The 4fδ level of NLi⁹⁺ at R = 5 bohr

An electron in ℝ³ has H = −½Δ − 7/r_A − 3/r_B in atomic units, with A and B fixed 5 apart. In ξ = (r_A+r_B)/5 and η = (r_B−r_A)/5, 4fδ has axial angular momentum m = 2, no node in ξ and one node in η. We enclose the 4fδ eigenvalue E.

Bounds are rounded outwards (lower ones down, upper ones up). Gaps and percentages come from the printed numbers, unless stated otherwise.

At R = 0 the level is the 4f state of charge 10, at −25/8. 3dδ and 4fδ never cross, so at large R they end at −49/18 (n = 3 on A) and −49/32 (n = 4 on A), 4fδ with parabolic numbers n₁ = 0, n₂ = 1. The multipole series −49/32 − 3/R − 18/(7R²) + 216/(49R³) estimates −2.1988, without proof.

With E = −(2/25)p², 2r_Ar_B(H−E) splits into
X = −∂(ξ²−1)∂ + 4/(ξ²−1) + p²(ξ²−1) − 50ξ on ξ > 1 and Y = −∂(1−η²)∂ + 4/(1−η²) + p²(1−η²) − 20η on |η| < 1.
Let α be X's lowest eigenvalue, and β Y's second. Both grow with p, and they cancel at the p of 4fδ. So any p and λ with α ≥ λ ≥ −β prove E ≥ −(2/25)p², and the reverse inequalities prove the reverse.

For a lower bound take p = 5.27 and λ = −30.7, and put ν = 50/2p = 2500/527 and x = 10.54(ξ−1). Expand in Laguerre functions, f = x e^(−x/2) Σ cₖLₖ⁽²⁾(x), whose squared norms go as the binomials C(k+2,2). X is the diagonal 21.08(k+3/2) − ν(ν−1) − 50, plus D†D with D = x d/dx + x/2 − 1973/527, minus 21.08/(x+21.08). D†D is a sum of squares that link neighbouring k. The last term is −1 plus more squares, since f²x/(x+21.08) is the minimum of (f−d)² + xd²/21.08 over a second series d with coefficients dₖ. Dropping the squares that reach k ≥ 3 can only lower X + 30.7. It leaves a diagonal tail ≥ 56.7 and this form, exact in the proof and rounded here:
−6.440c₀² + 43.92c₁² + 214.3c₂² + (2.744c₀ + 3c₁)² + 3(1.744c₁ + 4c₂)² + (c₀ − d₀)² + 3(c₁ − d₁)² + 6(c₂ − d₂)² + 0.1423(d₀ − d₁)² + 0.5693(d₁ − d₂)².
Gaussian elimination, here and below on the exact form, gives the pivots 1.14 (d₀), 1.21 (c₀), 3.68 (d₁), 7.93 (c₁), 6.47 (d₂), 209 (c₂). Each negative one counts an eigenvalue under λ, and with no negative pivot, α ≥ −30.7.

On series Σ (2l+1)uₗPₗ⁽²⁾(η) of associated Legendre functions, Y − 30.7 has the form Σ C(l+2,4)[(2l+1)(l²+l−50.7)uₗ² + 20(l+3)(uₗ−uₗ₊₁)² + 27.7729(l+3)(l+4)(uₗ−uₗ₊₂)²/(2l+3)]. Dropping the squares that reach l ≥ 11 leaves a tail ≥ 81.3 and this symmetric 9×9 band matrix:
l | diagonal | to l+1 | to l+2 | pivot
2 | −4.473 | −100 | −119.0 | −4.47
3 | −6.466 | −600 | −648.0 | 2229
4 | 795.4 | −2100 | −2121 | 2057
5 | 5762 | −5600 | −5384 | 4479
6 | 24068 | −12600 | −11665 | 10476
7 | 75844 | −25200 | −22643 | 26506
8 | 199625 | −46200 | −40519 | 96807
9 | 394454 | −79200 | – | 295327
10 | 736143 | – | – | 673632
With one negative pivot, β ≥ 30.7 and E ≥ −(2/25)(5.27)² ≥ −2.222.

For an upper bound keep every square, but set the coefficients with k ≥ 3 or l ≥ 11 to zero, which can only raise α and β. At p = 5.24, λ = −30.8 and ν = 625/131, X + 30.8 gives
−6.751c₀² + 42.63c₁² + 211.0c₂² + (2.771c₀ + 3c₁)² + 3(1.771c₁ + 4c₂)² + 6(0.7710c₂)² + (c₀ − d₀)² + 3(c₁ − d₁)² + 6(c₂ − d₂)² + 0.1431(d₀ − d₁)² + 0.5725(d₁ − d₂)² + 1.431d₂²,
which is about −1.3 at (d₀, c₀, d₁, c₁, d₂, c₂) = (6, 7, −1, −1, 0, 0), so α < −30.8. Y − 30.8 gives Σ C(l+2,4)[(2l+1)(l²+l−50.8)uₗ² + 20(l+3)(uₗ−uₗ₊₁)² + 27.4576(l+3)(l+4)(uₗ−uₗ₊₂)²/(2l+3)]:
l | diagonal | to l+1 | to l+2 | pivot
2 | −6.325 | −100 | −117.7 | −6.32
3 | −17.32 | −600 | −640.7 | 1564
4 | 756.4 | −2100 | −2097 | 1930
5 | 5655 | −5600 | −5323 | 4093
6 | 23821 | −12600 | −11532 | 8450
7 | 75337 | −25200 | −22386 | 10517
8 | 198675 | −46200 | −40059 | −108750
9 | 460880 | −79200 | – | 660832
10 | 970893 | – | – | 985117
With 2 negative pivots, β < 30.8 and E < −2.196.

Keeping N Laguerre and L Legendre terms, and tuning p, gives these bounds on E. The spreads are the distances between the two bounds on α, and on β, at the true p.
N | L | α spread | β spread | lower | upper | gap/(−E) | time
0 | 0 | – | – | −8.65 | none | – | 7 ms
2 | 3 | 0.2 | 26 | −4.85 | −1.97 | 131% | 10 ms
2 | 5 | 0.2 | 8 | −2.58 | −2.15 | 19% | 8 ms
2 | 7 | 0.2 | 0.8 | −2.252 | −2.202 | 2.3% | 9 ms
3 | 9 | 0.0004 | 0.01 | −2.20687 | −2.20633 | 0.024% | 9 ms
3 | 11 | 0.0004 | 6×10⁻⁵ | −2.206383 | −2.206360 | 0.0010% | 10 ms
4 | 13 | 6×10⁻⁸ | 2×10⁻⁷ | −2.206363981 | −2.206363968 | 5.9×10⁻⁷% | 10 ms
The first row, with no squares, solves 6p + 25/p − 625/p² = 59. With long cuts but one whole group of squares omitted, the bound is −4.83 without p²(1−η²) (119% too low), −3.70 without 20(1−η) (68% too low), −2.48 without D†D (12% too low) and −2.2137 without the differences of the dₖ (0.33% too low). The estimate −2.1988 was 0.34% too high.

Uncertified, the eigenfunctions of X and Y for 4fδ have ⟨ξ⟩ = 1.372, ⟨ξ²⟩ = 1.927, ⟨η⟩ = 0.374 and ⟨η²⟩ = 0.276. So ⟨1/r_A⟩ = (2/5)(1.372 + 0.374)/(1.927 − 0.276) = 0.423, ⟨1/r_B⟩ = (2/5)(1.372 − 0.374)/(1.927 − 0.276) = 0.242. Their unrounded values give ⟨−½Δ⟩ = 1.48 and, by the virial theorem, dE/dR = 0.14.

Changing the number of ξ nodes from 0, cuts that reach a gap of 0.01% before rounding give:
level | ξ, η nodes | p | N | L | E
4fδ | 0, 1 | 5.3 | 3 | 10 | [−2.2065, −2.2063]
5fδ | 1, 1 | 4.4 | 4 | 9 | [−1.5147, −1.5145]
6fδ | 2, 1 | 3.7 | 6 | 9 | [−1.1027, −1.1026]
7fδ | 3, 1 | 3.2 | 7 | 8 | [−0.83769, −0.83765]
8fδ | 4, 1 | 2.9 | 8 | 8 | [−0.65750, −0.65748]
Written as −100/(2(n−δ)²), their midpoints have the quantum defects δ ≈ −0.760, −0.746, −0.734, −0.726 and −0.720.